Gap of a valence-bond solid of spins 2, 3/2 and 5/2

An infinite chain repeats the sites A, B, C, of spins 2, 3/2, 5/2. H = Σhᵢ has 4P(7/2) on AB, P(3) + P(4) on BC and 2P(5/2) + 2P(7/2) + 2P(9/2) on CA, where P(J) projects two neighbours on total spin J. Bound the bulk gap Δ.

All bounds are rounded outwards (lower ones down, upper ones up). The percentage width comes from the printed bounds, as does the percentage after “at least”, which is rounded down.

The ground state Ω has n = 1, 2, 3 spin-½ singlets on AB, BC, CA, which caps J at 5/2, 2, 3/2, and is unique by the AKLT argument. With x = Sᵢ·Sᵢ₊₁:
AB: J = 1/2, 3/2, 5/2, 7/2 has x = −9/2, −3, −1/2, 3, so h = 2(2x + 9)(x + 3)(2x + 1)/315
BC: J = 1, 2, 3, 4 has x = −21/4, −13/4, −1/4, 15/4, so h = −(4x + 21)(4x + 13)(x − 5)/1260
CA: J = 1/2, 3/2, 5/2, 7/2, 9/2 has x = −7, −11/2, −3, 1/2, 5, so h = (x + 7)(2x + 11)(6x² − 41x + 75)/2520

Upper bounds. The single mode ΣuᵢSᵢᶻΩ is orthogonal to Ω. Sᵢᶻ raises a bond's total spin J by at most 1, so the bond costs K|uᵢ − uᵢ₊₁|², with K the product of the top J's probability, the mean squared matrix element and the first penalty. Correlations are ⟨SᵢᶻSⱼᶻ⟩ = (Sᵢ+1)(Sⱼ+1)/3 times −n/(n+2) for each bond between.
bond | J: probability | squared element | K | −n/(n+2)
AB | 1/2: 1/4, 3/2: 2/5, 5/2: 7/20 | 5/2 → 7/2: 8/21 | 8/15 | −1/3
BC | 1: 9/16, 2: 7/16 | 2 → 3: 32/45 | 14/45 | −1/2
CA | 1/2: 8/15, 3/2: 7/15 | 3/2 → 5/2: 6/5 | 28/25 | −3/5
For uᵢ = (−1)ⁱ a cell has energy 1768/225 and squared norm 200/9, so Δ ≤ 221/625. Multiplying uᵢ by 2, −4, −5 on A, B, C changes these to 2806/75 and 4919/36, so Δ ≤ 0.274. Optimizing a plane wave that alters Ω's matrix-product tensors on 1, 2, 3 sites (17, 72, 372 parameters, 0.4 s) gives Δ ≤ 0.274, 0.242, 0.237 at a phase per cell of π. On 2 sites, waves with Sᶻ = 0, 1, 2 give 0.242, 0.242, 0.696.

On three sites the penalized spins of the two bonds overlap by 6j symbols. The lowest sectors of h₁ + h₂ with several states in which both bonds can be penalized:
sites | total spin | bond spins | overlaps | least nonzero level
ABC | 1 | 7/2 × 3 | [[1/√105]] | 105E² − 525E + 416 = 0, E = 0.9874
ABC | 2 | 7/2 × 3,4 | [[3√42/70,√10/70]] | (E − 1)(1225E² − 6125E + 4512) = 0, E = 0.8979
ABC | 3 | 7/2 × 3,4 | [[3√35/35,1/7]] | (E − 1)(245E² − 1225E + 708) = 0, E = 0.6669
ABC | 4 | 7/2 × 3,4 | [[√231/21,√5/7]] | (E − 1)(147E² − 735E + 220) = 0, E = 0.3198
BCA | 1 | 3 × 5/2 | [[√3/5]] | 4/5
BCA | 2 | 3,4 × 5/2,7/2 | [[13√14/70,3√42/70], [3√30/70,√10/70]] | 875E⁴ − 5250E³ + 10295E² − 7260E + 1344 = 0, E = 0.2832
BCA | 3 | 3,4 × 5/2,7/2,9/2 | [[11√42/140,13√105/210,√210/84], [3√30/28,5√3/42,√6/84]] | (E − 2)(E − 3)(1225E² − 3675E + 2256) = 0, E = 0.8610
BCA | 4 | 3,4 × 5/2,7/2,9/2 | [[−√210/28,19√21/126,√330/36], [5√22/28,√55/14,1/√56]] | 2
CAB | 1 | 5/2 × 7/2 | [[1/√35]] | 35E² − 210E + 272 = 0, E = 1.892
CAB | 2 | 5/2,7/2 × 7/2 | [[9√3/35], [4/35]] | (E − 2)(175E² − 1050E + 1104) = 0, E = 1.359
CAB | 3 | 5/2,7/2,9/2 × 7/2 | [[9√30/70], [4√3/21], [√6/42]] | (E − 2)²(245E² − 1470E + 768) = 0, E = 0.5782
CAB | 4 | 5/2,7/2,9/2 × 7/2 | [[√110/14], [4√11/21], [√70/42]] | 2
CAB | 5 | 7/2,9/2 × 7/2 | [[4√21/21], [√105/21]] | 2
Over all sectors, listed or not, the nonzero levels are at least 0.3197 on ABC; 0.2832 on BCA; 0.5781 on CAB. As H² ≥ Σ(hᵢ + hᵢ₊₁)² − Σhᵢ², and h² is at most its largest weight times h, H² ≥ γH holds with γ, set by AB, equal to 0.5781 + 0.3197 − 4, which is not positive.

Lower bounds. Let εₘ be the least nonzero level of m consecutive terms with open ends. Terms more than 1 apart commute, so their products are ≥ 0, and ‖h‖ ≤ 4. Squaring the block and adding its translates, as Knabe did, then gives Δ ≥ (mεₘ − 4)/(m − 1), which no length below makes positive. More flexibly, a semidefinite program makes Σᵢⱼhᵢhⱼ/(m − |i − j|) − γΣhᵢ/m + Y⊗1 − 1⊗Y ≥ 0 on the block, where Y acts on the excited states of m − 1 terms, within each total spin. Over all translates Y cancels and only distant products are missing, so H² ≥ γH and Δ ≥ γ.
m | largest matrix | εₘ ≥ | its total spin and sites | unknowns in Y | γ | seconds
2 | 4 | 0.2832 | 2, BCA | 6 | fails (≈ −1.0) | 0.05
3 | 17 | 0.2546 | 2, ABCA | 87 | 0.0419 | 0.2
4 | 72 | 0.2720 | 7/2, ABCAB | 1456 | 0.213 | 2
5 | 262 | 0.2643 | 2, BCABCA | – | not run | 0.7

What mattered at m = 4. Each version of that inequality is limited by a worst block state (uncertified), whose products at distance 0, 1, … add up to about the best γ, in units of its energy. With Y = 0 it has 6, 47, 36, 11% of its energy on successive terms, whereas Y forces equal shares, on average over where the block starts.
version | % of its energy in the leading parts of h | products by distance | γ
Y = 0 | BC(3): 44, CA(5/2): 33, AB(7/2): 17, CA(7/2): 4, the rest: 2 | 1.875, −2.233, 0.222, 0.002 | none
no products beyond distance 1 | BC(3): 42, CA(5/2): 30, AB(7/2): 21, CA(7/2): 4, the rest: 3 | 1.968, −2.127 | none
full | BC(3): 58, CA(5/2): 27, AB(7/2): 12, CA(7/2): 2, the rest: 1 | 1.653, −1.611, 0.163, 0.007 | 0.213

So 0.213 ≤ Δ ≤ 0.237, a width of 10% of the upper bound. The bound from the best explicit u above is too high by at least 15%.